Delsarte–Yudin and Cohn–Woo three-point bounds for 8 particles on the sphere S² with the Gaussian core exp(−3r²)

N = 8 classical particles lie on the unit sphere in ℝ³, and r is the chord between two. The energy E sums exp(−3r²) over all 28 pairs, and E₀ is its minimum.

Bounds are rounded outwards (lower ones down, upper ones up). The percentages that pairs and triples leave or close come from the printed bounds.

With t = x·y = 1 − r²/2, a pair has f(t) = exp(6t − 6). The zonal polynomials of S² are P₁ = t, P₂ = (3t² − 1)/2, P₃ = (5t³ − 3t)/2, P₄ = (35t⁴ − 30t² + 3)/8, … By the addition theorem, each structure factor S_k = 1 + (1/4) Σ_pairs P_k(t) is a sum of squares. For h = Σ c_k P_k,
E = 32 c₀ − 4 h(1) + Σ_pairs (f − h) + 4 Σ_(k≥1) c_k S_k,
so E₀ ≥ 32 c₀ − 4 h(1) if h ≤ f and c₁, c₂, … ≥ 0.

Where should h touch f? The uniform moments are ⟨t^j⟩ = 0, 1/3, 0, 1/5, … If S₁ to S_m vanished, a particle's 7 partners would have Σ t^j = 8⟨t^j⟩ − 1 = −1, 5/3, −1, 3/5, … up to j = m. Rule m, the Gauss or Radau quadrature for these sums, puts w partners at each root t of a polynomial. As f's derivatives are nonnegative, its Hermite interpolant there is an h ≤ f. Each has c_k ≥ 0, and proves E₀ ≥ 4 Σ w f. The last column is the rule's own 1 + Σ w P_(m+1)(t), which no real configuration can make negative. All entries are calculated from the unrounded t and w.
m | polynomial | t (w) | f(t) | lower bound | S_(m+1)
1 | 7t + 1 | −1/7 (7) | 0.001052 | 0.029 | −2.3
2 | (t + 1)(9t − 1) | −1 (1.6), 1/9 (5.4) | 6.144×10⁻⁶, 0.004828 | 0.1043 | −1.5
3 | 6t² + 3t − 1 | −0.729 (2.72), 0.229 (4.28) | 3.129×10⁻⁵, 0.009777 | 0.1678 | 0.78
At m = 4, the rule has a root outside (−1, 1). Rule 3 has S₅ = 3.5, S₆ = 0.32, S₇ = −0.38, S₈ = 1.2, S₉ = 1.1. Imposing S_k ≥ 0 up to k = 16 gives 0.1723.

For an explicit h of degree 3, round the nodes to −0.7, −0.7, 0.2, 0.2 (doubled where h is tangent). Calculated unrounded and shown to 5 decimals, f's divided differences are
order 0: 0.00004, 0.00004, 0.00823, 0.00823
order 1: 0.00022, 0.0091, 0.04938
order 2: 0.00987, 0.04475
order 3: 0.03876
h = 0.00004 + 0.00022(t + 0.7) + 0.00987(t + 0.7)² + 0.03876(t + 0.7)²(t − 0.2)
= 0.00123 + 0.02218t + 0.05638t² + 0.03876t³
= 0.02002 + 0.04543 P₁ + 0.03759 P₂ + 0.0155 P₃.
Here f − h = (t + 0.7)²(t − 0.2)² f⁽⁴⁾(ξ)/24 ≥ 0, h(1) = 0.11854 and E₀ ≥ 0.166.

Could real particles follow rule 3? Call its shells A, B. The polynomials ℓ_a = Σ ℓ_ak P_k that are 1 on shell a and 0 on the others are 0.2389 − 1.0445 P₁, 0.7611 + 1.0445 P₁. Sums of their products would be uniform averages, so a pair in shell c, at t, would carry 8 Σ ℓ_ak ℓ_bk P_k(t)/n_k − ℓ_a(1)δ_bc − ℓ_b(1)δ_ac triangles with the other sides a and b, where n_k = 1, 3 counts harmonics. The table uses the unrounded t and ℓ.
ab on c | Gram determinant | count
AA on A | −1.367 | −0.052
AB on A | 0.129 | 1.769
BB on A | 0.288 | 2.514
AA on B | 0.129 | 1.122
AB on B | 0.288 | 1.595
BB on B | 0.867 | 1.689
The count is negative for AA on A. About one particle, each of its B partners would see others at azimuthal cosines −0.824 (×1.595), 0.186 (×1.689), so (from the unrounded values) their structure factors on S¹ would start 0, 0, 0.47, 1.05, 3.94, −1.15, first negative at k = 6.

For three distinct particles x, y, z let u = x·y, v = x·z, p = y·z − uv and q = (1 − u²)(1 − v²). The zonal polynomials of the azimuths about x become Q₀ = 1, Q₁ = p, Q₂ = 2p² − q, Q₃ = 4p³ − 3pq, Q₄ = 8p⁴ − 8p²q + q², Q₅ = 16p⁵ − 20p³q + 5pq², … Averaged over triples, M_k[i, j] = 6⟨u^i v^j Q_k⟩ + ⟨u^(i+j) (1 − u²)^k⟩ is positive semidefinite, by the same addition theorem, and the Gram determinant requires q ≥ p². A semidefinite program adds this up to total degree D, and interval arithmetic verifies its bound.
D | moments | nearest shells t (w) with w > 0.06, uncertified | lower bound | seconds
6 | 22 | −0.8 (1.6), −0.64 (1.1), −0.15 (0.4), 0.25 (4) | 0.1744 | 0.1
8 | 40 | −0.75 (2.4), −0.42 (0.4), −0.03 (0.3), 0.25 (3.9) | 0.17915 | 0.5
10 | 66 | −0.79 (2), −0.47 (0.7), −0.12 (0.4), 0.25 (3.5), 0.36 (0.4) | 0.184307 | 0.4
12 | 101 | −0.79 (2), −0.41 (1), 0.21 (2), 0.29 (2) | 0.18465823 | 7.7

The best of 1000 numerical descents has, numerically, the point group D4d and the same distances around every particle. Its pairs lie at t = −0.793 (×8), −0.413 (×4), 0.206 (×8), 0.293 (×8), where f = 2.127×10⁻⁵, 0.0002074, 0.008555, 0.01440 (at the unrounded t). Its verified energy gives 0.18465823 ≤ E₀ ≤ 0.18465825. Pairs alone leave 6.7% of the upper bound. Triples close 17.0% of that at D = 6, 55.4% at D = 8, 97.2% at D = 10 and over 99.9% at D = 12, leaving 1.1×10⁻⁵%.

At D = 10 the gain over pairs (uncertified) falls to 81% without q ≥ p², 48% without M₁, 41% without M₂ and 60% without M₄. It stays above 95% without any one of M₀, M₃ and M₅. At D = 12, no pair's slack can exceed the gap, so interval bounds on it show that a ground state has every r in [1.186, 1.192], [1.256, 1.263], [1.679, 1.684] or [1.892, 1.895].